A one-dimensional cluster A₂B with contact forces

The real line holds two bosons A of mass 1 and a fixed centre B. H = Σpᵢ²/2mᵢ + Σgᵢⱼδ(xᵢ − xⱼ) over three pairs (ħ = 1), where g(AA) = 1 and g(AB) = −3. Is A₂B stable, and where is the bottom E of its spectrum?

Decimal bounds, including those on the margin of stability, are rounded outwards (lower ones down, upper ones up). Percentages come from the printed bounds.

A pair of reduced mass μ has the cusp exp(−κ|x|), with κ = −μg: κ(AA) = −1 × 1/2 = −1/2 and κ(AB) = 3 × 1 = 3. So AB is bound at −½ × 3 × 3 = −9/2.

Share each particle's kinetic energy equally among its attractive pairs (one for A), which then have reduced masses μ(AB) = 1. Dropping the AA repulsion leaves E ≥ −Σμg²/2 = −9.

Barta: E is at least the least Hψ/ψ of any positive ψ. The product ψ of the three cusps cancels every δ, and decays in each gap at the rate a = Σκ of the pairs spanning it. With vᵢ = −∂ᵢ ln ψ/mᵢ, the two orderings up to reflection have
ordering | a | v | Hψ/ψ = −Σ½mv² | probability
AAB | 5/2, 6 | −5/2, −7/2, 0 | −25/8 − 49/8 = −37/4 | 5/11
ABA | 5/2, 5/2 | −5/2, 0, 5/2 | −25/8 − 25/8 = −25/4 | 6/11
The least value, in AAB, proves E ≥ −37/4 = −9.2500. The probabilities go as 1/Πa, halved for ABA with no separate mirror image, and averaging gives E ≤ −335/44 ≤ −7.6136.

The v need not be a gradient. Squaring ∂ᵢ + mᵢvᵢ proves E ≥ −max Σ½mv² whenever the separation speeds of two neighbours, before and after their exchange, add up to at least −2g: −2 for AA and 6 for AB. The centre B keeps v = 0. The optimum rounds to this, with v reversed and negated in mirror images.
ordering | v | Σ½mv²
AAB | −2.23, −3.23, 0 | 7.7029
ABA | −2.77, 0, 2.77 | 7.6729
In AAB, for instance, AA has 2 × (−1) = −2 and AB has 3.23 + 2.77 = 6 with ABA. Hence E ≥ −7.7029.

For an upper bound, let the rate in a gap depend freely on the two groups that it separates: a = 2.6 for A–AB and 5.8 for B–A₂.
ordering | probability | v | Σ½mv² | contacts Σga
AAB | 0.4727 | −2.6, −3.2, 0 | 8.500 | 2.6 − 17.4 = −14.8
ABA | 0.5273 | −2.6, 0, 2.6 | 6.760 | −7.8 − 7.8 = −15.6
The unrounded entries give E ≤ −7.6392, and sums of 3, 8 and 24 such functions, with identical particles told apart and then symmetrized, give −7.6531, −7.6567 and −7.6577 (0.55 s).

Against E ≤ −7.6577, relative gaps are 18% for shared kinetic energy, 21% for Barta and 0.40% for the unrounded v, whose bound is −7.6881 (5 ms). Dropping the AA repulsion lowers that to −9.000. Uncertified, the optimum's multipliers (and the trial state) give probability 0.496 (0.516) to ABA and 0.504 (0.484) to AAB, while ⟨δ⟩ is 1.12 (1.19) for AA and 2.75 (2.75) for AB.

Thresholds are −9/2 for A + AB and 0 for B + A₂. So A₂B is stable, by at least 3.1577 and at most 3.1881, against A + AB.